Casimir inequalities for a spin-½ Heisenberg strip with three sites, two pentagons and two hexagons per cell

Each cell n ∈ ℤ has spins aₙ, bₙ and cₙ of length ½ (ħ = 1), and

H = Σₙ [aₙ·cₙ + aₙ·bₙ₊₁ + bₙ·cₙ₊₁ + bₙ·bₙ₊₁ + cₙ·aₙ₊₂].

Bound the ground-state energy per cell, e, in exact rationals by adding angular momenta.

Bounds and percentage ranges are rounded outwards (lower ends down, upper ends up), but a fraction's decimal after ≈ is rounded to the nearest. The gap and percentages come from the printed bounds.

Averaged over n, let x = ⟨aₙ·cₙ⟩, y = ⟨aₙ·bₙ₊₁ + bₙ·cₙ₊₁⟩/2, z = ⟨bₙ·bₙ₊₁⟩ and u = ⟨cₙ·aₙ₊₂⟩, so that e = x + 2y + z + u. A block here is two groups of spins, with one coupling inside each and one between them. The pairs in a group of total length A add up to [A(A + 1) − Σs(s + 1)]/2, and groups of lengths A ≥ B have a scalar product in [−B(A + 1), AB]. A block's lowest level, averaged over its images under the lattice's symmetries, is a linear inequality on the means, and a linear program combines these.

Single bonds give x ≥ −3/4, y ≥ −3/4, z ≥ −3/4 and u ≥ −3/4, so e ≥ −3/4 − 3/2 − 3/4 − 3/4 = −15/4 = −3.75.

Blocks of three spins:
- c₁·(a₁ + a₃) ≥ −½×(1 + 1), so x + u ≥ −1 (the last optimum had −3/2).
- b₂·(a₁ + c₃) ≥ −½×(1 + 1), so y ≥ −1/2 (was −3/4).
- b₂·(b₁ + b₃) ≥ −½×(1 + 1), so z ≥ −1/2 (was −3/4).
Then e = (x + u) + 2y + z ≥ −1 − 1 − 1/2 = −5/2 = −2.5. An optimal point is x = −1/2, y = −1/2, z = −1/2, u = −1/2.

Blocks of four spins:
- c₂·(b₁ + a₂ + a₄) ≥ −½×(3/2 + 1), so x + y + u ≥ −5/4 (was −3/2).
- b₂·(a₁ + b₁ + b₃) ≥ −½×(3/2 + 1), so y + 2z ≥ −5/4 (was −3/2).
- b₂·(a₁ + b₁ + c₃) ≥ −½×(3/2 + 1), so 2y + z ≥ −5/4 (was −3/2).
Then e = (x + y + u) + (1/3)(y + 2z) + (1/3)(2y + z) ≥ −5/4 − 5/12 − 5/12 = −25/12 ≈ −2.0833. An optimal point is x = −1/4, y = −5/12, z = −5/12, u = −7/12.

Blocks of five spins:
- b₂·(a₁ + b₁ + b₃ + c₃) ≥ −½×(2 + 1), so y + z ≥ −3/4 (was −5/6).
Then e = (x + y + u) + (y + z) ≥ −5/4 − 3/4 = −2. An optimal point is x = −3/4, y = −1/4, z = −1/2, u = −1/4. Such blocks of six gain nothing in x, y, z and u alone.

Bring in the uncoupled p = ⟨bₙ·aₙ₊₁ + cₙ·bₙ₊₁⟩/2, q = ⟨aₙ·aₙ₊₂ + cₙ·cₙ₊₂⟩/2 and r = ⟨bₙ·aₙ₊₃ + cₙ·bₙ₊₃⟩/2, which must cancel in the end:
- With b₁ + a₂ + a₄ of length ½ or 3/2, 3 c₂·(b₁ + a₂ + a₄) + b₁·a₂ + b₁·a₄ + a₂·a₄ is at least −9/4 − 3/4 = −3 or −15/4 + 3/4 = −3, so 3x + 3y + 3u + p + q + r ≥ −3.
- (a₁ + c₁ + a₃)² ≥ 3/4 (spin ½ or more) puts its three pairs' sum at or above (3/4 − 3×3/4)/2, so x + u + q ≥ −3/4.
- With a₁ + b₂ of length 0 or 1, −2 a₃·(a₁ + b₂) + a₁·b₂ is at least 0 − 3/4 = −3/4 or −1 + 1/4 = −3/4, so y − 2p − 2q ≥ −3/4.
- With b₁ + a₂ of length 0 or 1, −2 a₄·(b₁ + a₂) + b₁·a₂ is at least 0 − 3/4 = −3/4 or −1 + 1/4 = −3/4, so p − 2q − 2r ≥ −3/4.
- b₁·a₄ ≤ ½×½, so r ≤ 1/4.
Then e = (5/18)(3x + 3y + 3u + p + q + r) + (1/6)(x + u + q) + (y + z) + (1/6)(y − 2p − 2q) + (1/18)(p − 2q − 2r) − (1/6)r ≥ −5/6 − 1/8 − 3/4 − 1/8 − 1/24 − 1/24 = −23/12 ≈ −1.9167. An optimal point is x = −19/36, y = −1/4, z = −1/2, u = −7/18, p = 1/12, q = 1/6, r = 1/4.

All two-group blocks of up to six among nine consecutive spins (ordered a₁, b₁, c₁, a₂, …), with 16 unknowns, give e ≥ −1.8345 from 16 inequalities, a separate certificate that is not printed. The uncoupled p, q and r were picked with hindsight, by trying subsets of the means in this program's certificate.

From above, take products of blocks in which two groups at full length are coupled to their least total spin. The projection theorem gives the moments, and a bond between blocks has their product. Periods of 1, 2 and 3 cells were searched.
- Single spins, repeated every two cells: point a₁, b₁, a₂ up and c₁, b₂, c₂ down. Then x = −1/4, y = (−2×1/4 + 2×1/4)/4 = 0, z = −1/4 and u = −1/4, so e ≤ −3/4 = −0.75.
- Pairs, repeated every two cells: couple a₁ with c₁ to a singlet, so that ⟨a₁·c₁⟩ = −3/4; likewise b₁ with b₂; likewise a₂ with c₂. Then x = −3/4, y = 0, z = (−3/4 + 0)/2 = −3/8 and u = 0, so e ≤ −9/8 = −1.125.
- Up to five spins: nothing lower was found.

Numerically, locally translation-invariant density matrices on 11 spins certify e ≥ −1.696 (1 s for the best cluster tried), and a matrix-product state of bond dimension 32 certifies e ≤ −1.539 (1 s). The gap between the rational bounds −1.8345 (from all two-group blocks) and −9/8 is 0.710, about 46% of |e| ≈ 1.539. By the numerical bounds, the rational lower bound's own error is 19 to 42% of that gap.

The matrix-product state has x = −0.223, y = −0.274, z = −0.301, u = −0.467, p = 0.015, q = 0.100 and r = 0.148 (uncertified). Its excess over −23/12, which includes its own error, is the sum of each inequality's slack times its multiplier:

inequality | slack | multiplier | product
3x + 3y + 3u + p + q + r ≥ −3 | 0.371 | 5/18 | 0.103
x + u + q ≥ −3/4 | 0.160 | 1/6 | 0.027
y + z ≥ −3/4 | 0.175 | 1 | 0.175
y − 2p − 2q ≥ −3/4 | 0.246 | 1/6 | 0.041
p − 2q − 2r ≥ −3/4 | 0.269 | 1/18 | 0.015
r ≤ 1/4 | 0.102 | 1/6 | 0.017

These products, from the rounded means, add up to 0.378.

With coupling J on the u bonds, e = x + 2y + z + Ju. Keep to coupled pairs. Other blocks then matter too:
- a₁·(c₁ + b₂) ≥ −½×(1 + 1), so x + y ≥ −1.
- c₂·(b₁ + a₄) ≥ −½×(1 + 1), so y + u ≥ −1.

J | optimal x, y, z, u | e ≥
0 to 1 | −3/4, −1/4, −1/2, −1/4 | −7/4 − (1/4)J
1 to 4 | −1/4, −1/4, −1/2, −3/4 | −5/4 − (3/4)J